Shooting with a truncated series for a Coulomb-plus-linear potential in three dimensions

(a) A particle in three dimensions has H = −∇² + V with V = r/5 − 6/r (ħ²/2m = 1). E₀ is its lowest energy with angular momentum ℓ = 2. Enclose E₀ with a few terms of a Taylor series.
(b) As in (a), with V = r/2 − 6/r.
(c) As in (a), with V = 2r − 6/r.

Bounds are rounded outwards (lower ones down, upper ones up). Gaps and percentages come from the rounded numbers as printed.

(a) Writing ψ = r²Yf(r), with Y a spherical harmonic, makes f a radial function in 7 dimensions, with ∇²f = f″ + 6f′/r and weight r⁶.

Solve (H − E)Pφ = 0 by a series P = Σcₙrⁿ with c₀ = 1, and cut it off, leaving (H − E)Pφ = Rφ. If P > 0 and R ≥ 0, Barta's inequality gives E₀ ≥ E. If R ≤ 0 up to a first zero of P, then Pφ cut off there is a trial state, and E₀ ≤ E.

With E = −1/2 and φ = e^(−3r/2), n(n + 5)cₙ = 3ncₙ₋₁ − (7/4)cₙ₋₂ + (1/5)cₙ₋₃. So c₁ = 3/6 = 1/2 and c₂ = (3 − 7/4)/14 = 5/56. Stopping there,
  P = 5r²/56 + r/2 + 1 > 0
  R = r³/56 − 9r²/160 + 9r/70 = (1/56)r(r − 63/40)² + 7551r/89600 ≥ 0
so E₀ ≥ −1/2 = −0.5.

With E = −1/5 and φ = e^(−3r/2), n(n + 5)cₙ = 3ncₙ₋₁ − (41/20)cₙ₋₂ + (1/5)cₙ₋₃. So c₁ = 3/6 = 1/2, c₂ = (3 − 41/20)/14 = 19/280 and c₃ = (171/280 − 41/40 + 1/5)/24 = −1/112. Stopping there,
  P(17) = 1 + 17/2 + 5491/280 − 4913/112 < 0
  −R = r⁴/560 − 51r³/1600 + 117r²/800 = (1/560)r²(r − 357/40)² + 513r²/128000 ≥ 0 up to r = 17
so E₀ ≤ −1/5 = −0.2.

So −0.50 ≤ E₀ ≤ −0.20, a gap of 20% of the kinetic energy (1.50). Numerically (uncertified) E₀ ≈ −0.384. On the same scale the lower bound misses it by 7.7%, and the upper by 12%.

(b) With E = 0 and φ = e^(−r), n(n + 5)cₙ = (2n − 2)cₙ₋₁ − cₙ₋₂ + (1/2)cₙ₋₃. So c₁ = 0/6 = 0, c₂ = (−1)/14 = −1/14 and c₃ = (−2/7 + 1/2)/24 = 1/112. Stopping there,
  P = r³/112 − r²/14 + 1 = (r − 6)²(r/112 + 1/36) + r²/126 + r/84 > 0
  R = r⁴/224 − 5r³/112 + r²/8 = (1/224)r²(r − 5)² + 3r²/224 ≥ 0
so E₀ ≥ 0.

With E = 1/2 and φ = e^(−3r/2), n(n + 5)cₙ = 3ncₙ₋₁ − (11/4)cₙ₋₂ + (1/2)cₙ₋₃. So c₁ = 3/6 = 1/2, c₂ = (3 − 11/4)/14 = 1/56 and c₃ = (9/56 − 11/8 + 1/2)/24 = −5/168. Stopping there,
  P(7) = 1 + 7/2 + 7/8 − 245/24 < 0
  −R = 5r⁴/336 − 61r³/672 + 5r²/32 = (5/336)r²(r − 61/20)² + 479r²/26880 ≥ 0 up to r = 7
so E₀ ≤ 1/2 = 0.5.

So 0.00 ≤ E₀ ≤ 0.50, a gap of 25% of the kinetic energy (2.02). Numerically (uncertified) E₀ ≈ 0.389. On the same scale the lower bound misses it by 19%, and the upper by 5.5%.

(c) With E = 3 and φ = e^(−5r/2), n(n + 5)cₙ = (5n + 4)cₙ₋₁ − (37/4)cₙ₋₂ + 2cₙ₋₃. So c₁ = 9/6 = 3/2 and c₂ = (21 − 37/4)/14 = 47/56. Stopping there,
  P = 47r²/56 + 3r/2 + 1 > 0
  R = 47r³/28 − 1067r²/224 + 57r/14 = (47/28)r(r − 3/2)² + 61r²/224 + 33r/112 ≥ 0
so E₀ ≥ 3.

With E = 11/3 and φ = e^(−2r), n(n + 5)cₙ = (4n + 2)cₙ₋₁ − (23/3)cₙ₋₂ + 2cₙ₋₃. So c₁ = 6/6 = 1, c₂ = (10 − 23/3)/14 = 1/6 and c₃ = (7/3 − 23/3 + 2)/24 = −5/36. Stopping there,
  P(5) = 1 + 5 + 25/6 − 625/36 < 0
  −R = 5r⁴/18 − 151r³/108 + 16r²/9 = (5/18)r²(r − 151/60)² + 239r²/12960 ≥ 0 up to r = 5
so E₀ ≤ 11/3 < 3.67.

So 3.00 ≤ E₀ ≤ 3.67, a gap of 18% of the kinetic energy (3.67). Numerically (uncertified) E₀ ≈ 3.409. On the same scale the lower bound misses it by 11%, and the upper by 7.1%.